Periodic minorants for the fluxonium potential 0.25φ² − 4 cos φ + 2 cos 2φ

A Josephson junction shunted by an inductor, at zero flux, has H = 4n² + V in units of its charging energy, with V = 0.25φ² − 4 cos φ + 2 cos 2φ. Here n = −i d/dφ, and φ runs over the whole line. Bound the two lowest levels, E₀ and E₁.

Bounds, including those on π² and E₁ − E₀, are rounded outwards (lower ones down, upper ones up). Gaps come from the printed numbers.

Replacing the cosines by −6 leaves an oscillator of frequency 2, so E₀ ≥ −5.00 and E₁ ≥ −3.00. To do better, take a whole number M, put z = cos(φ/M), and keep the first J of the positive terms in φ² = M²[2(1 − z) + (1/3)(1 − z)² + (4/45)(1 − z)³ + …], for |φ| ≤ πM. Neumann cuts at ±πM only lower the levels, so in each parity the lesser of the inner level and the least V outside is a lower bound. With M = 3, V > 16.05 outside, as π² > 9.8, and J = 1 gives V ≥ 64z⁶ − 96z⁴ − 16z³ + 36z² + 7.5z + 2.5 inside. The inner problem's lowest even and odd states ψ have the sign of a factor G, so μₜ = ∫zᵗGψ dφ are moments of a positive measure (Handy and Bessis). Write (H − E)Gh(z) = GR, with primes for d/dz. Then ∫GRψ dφ = 0 is their recursion.
For E₀, with G = 1 and μ₀ = 1:
  R = ((4/9)z² − 4/9)h″ + (4/9)zh′ + (64z⁶ − 96z⁴ − 16z³ + 36z² + 7.5z + 2.5 − E)h
  64μₜ₊₆ − 96μₜ₊₄ − 16μₜ₊₃ + 36μₜ₊₂ + 7.5μₜ₊₁ + [(1/18)(8t² + 45) − E]μₜ − (4/9)t(t − 1)μₜ₋₂ = 0
  μ₆ = (−5 + 2E − 15μ₁ − 72μ₂ + 32μ₃ + 192μ₄)/128
  μ₇ = (−53μ₁ + 18Eμ₁ − 135μ₂ − 648μ₃ + 288μ₄ + 1728μ₅)/1152
  μ₈ = (−103 + 54E − 405μ₁ − 2098μ₂ + 36Eμ₂ + 594μ₃ + 3888μ₄ + 576μ₅)/2304
At E = −1.02,
  h = −z⁸ + z⁷ + 1.2z⁶ − 1.4z⁵ + 0.4z³ + 0.05z² − 0.155z + 0.0595
  h′ = −8z⁷ + 7z⁶ + 7.2z⁵ − 7z⁴ + 1.2z² + 0.1z − 0.155
  h″ = −56z⁶ + 42z⁵ + 36z⁴ − 28z³ + 2.4z + 0.1
  R = −64z¹⁴ + 64z¹³ + 172.8z¹² − 169.6z¹¹ − 167.2z¹⁰ + 169.3z⁹ + (19951/450)z⁸ − (2899/45)z⁷ + (68447/2250)z⁶ − (12004/1125)z⁵ − 14.432z⁴ + (83659/9000)z³ + (22399/18000)z² − (222283/180000)z + 9281/56250
R is positive for −1 < z < 1, with minimum 4.4×10⁻⁴ at z ≈ 0.964. As h > 0 too, the local energy E + R/h exceeds E, and E₀ > −1.02 (Barta).
For E₁, with G = sin(φ/6) and μ₀ = 1:
  R = ((4/9)z² − 4/9)h″ + ((8/9)z + 4/9)h′ + (64z⁶ − 96z⁴ − 16z³ + 36z² + 7.5z + 47/18 − E)h
  64μₜ₊₆ − 96μₜ₊₄ − 16μₜ₊₃ + 36μₜ₊₂ + 7.5μₜ₊₁ + [(1/18)(8t² + 8t + 47) − E]μₜ + (4/9)tμₜ₋₁ − (4/9)t(t − 1)μₜ₋₂ = 0
  μ₆ = (−47 + 18E − 135μ₁ − 648μ₂ + 288μ₃ + 1728μ₄)/1152
  μ₇ = (−8 − 63μ₁ + 18Eμ₁ − 135μ₂ − 648μ₃ + 288μ₄ + 1728μ₅)/1152
  μ₈ = (−109 + 54E − 437μ₁ − 2134μ₂ + 36Eμ₂ + 594μ₃ + 3888μ₄ + 576μ₅)/2304
At E = 1.6,
  h = z⁴ + 2z³ − 0.6z² − 1.4z + 0.94
  h′ = 4z³ + 6z² − 1.2z − 1.4
  h″ = 12z² + 12z − 1.2
  R = 64z¹⁰ + 128z⁹ − 134.4z⁸ − 297.6z⁷ + 121.76z⁶ + 223.5z⁵ − 64.54z⁴ − (8321/150)z³ + (277/15)z² − (443/300)z + 3877/4500
R is positive for −1 < z < 1, with minimum 0.070 at z ≈ 0.913. Also h > 0, so E₁ > 1.6.

The table has the best bounds found for other M and J too, each with an exactly checked h. Diagonalization guides the choice of M, E and the highest moment, and the times leave out the lower orders run first. The gap is from E₀'s lower bound to its best upper bound, which is given below, relative to E₁ − E₀ ≈ 3.79.

M | J | highest moment in either parity | E₀ ≥ | E₁ ≥ | gap | seconds
3 | 1 | 24 | −0.9409 | 2.814 | 0.0019 | 0.6
3 | 2 | 32 | −0.93420 | 2.8497 | 1.4×10⁻⁴ | 1
4 | 1 | 32 | −0.9378 | 2.833 | 0.0011 | 1
4 | 3 | 40 | −0.933700 | 2.85451 | 3.5×10⁻⁶ | 3
5 | 4 | 48 | −0.93368731 | 2.854746 | 1.5×10⁻⁷ | 5
6 | 8 | 56 | −0.93368697 | 2.85475753 | 5.5×10⁻⁸ | 10

For M = 4 and J = 3 the potential is (11520z⁸ − 23040z⁶ + 12960z⁴ − 16z³ − 1332z² − 528z + 346)/45. Moments up to z⁸, z¹², z¹⁶, z²⁰, z²⁴, z³² and z⁴⁰ give E₀ ≥ −2.8, −1.73, −1.18, −0.950, −0.9383, −0.933742 and −0.933700.

From above, a Gaussian of variance v, and φ times it, have the energies
  1/v + 0.25v − 4 exp(−0.5v) + 2 exp(−2v)
  3/v + 0.75v − 4(1 − v) exp(−0.5v) + 2(1 − 4v) exp(−2v)

oscillator states of each parity | v | E₀ ≤ | E₁ ≤
1 | 1 | −0.905 | 2.938
4 | 0.6 | −0.9324 | 2.873
12 | 0.6 | −0.93368664 | 2.854781
45 | 0.8 | −0.93368676 | 2.85475795

So the best bounds put the transition energy E₁ − E₀ in [3.78844429, 3.78844492].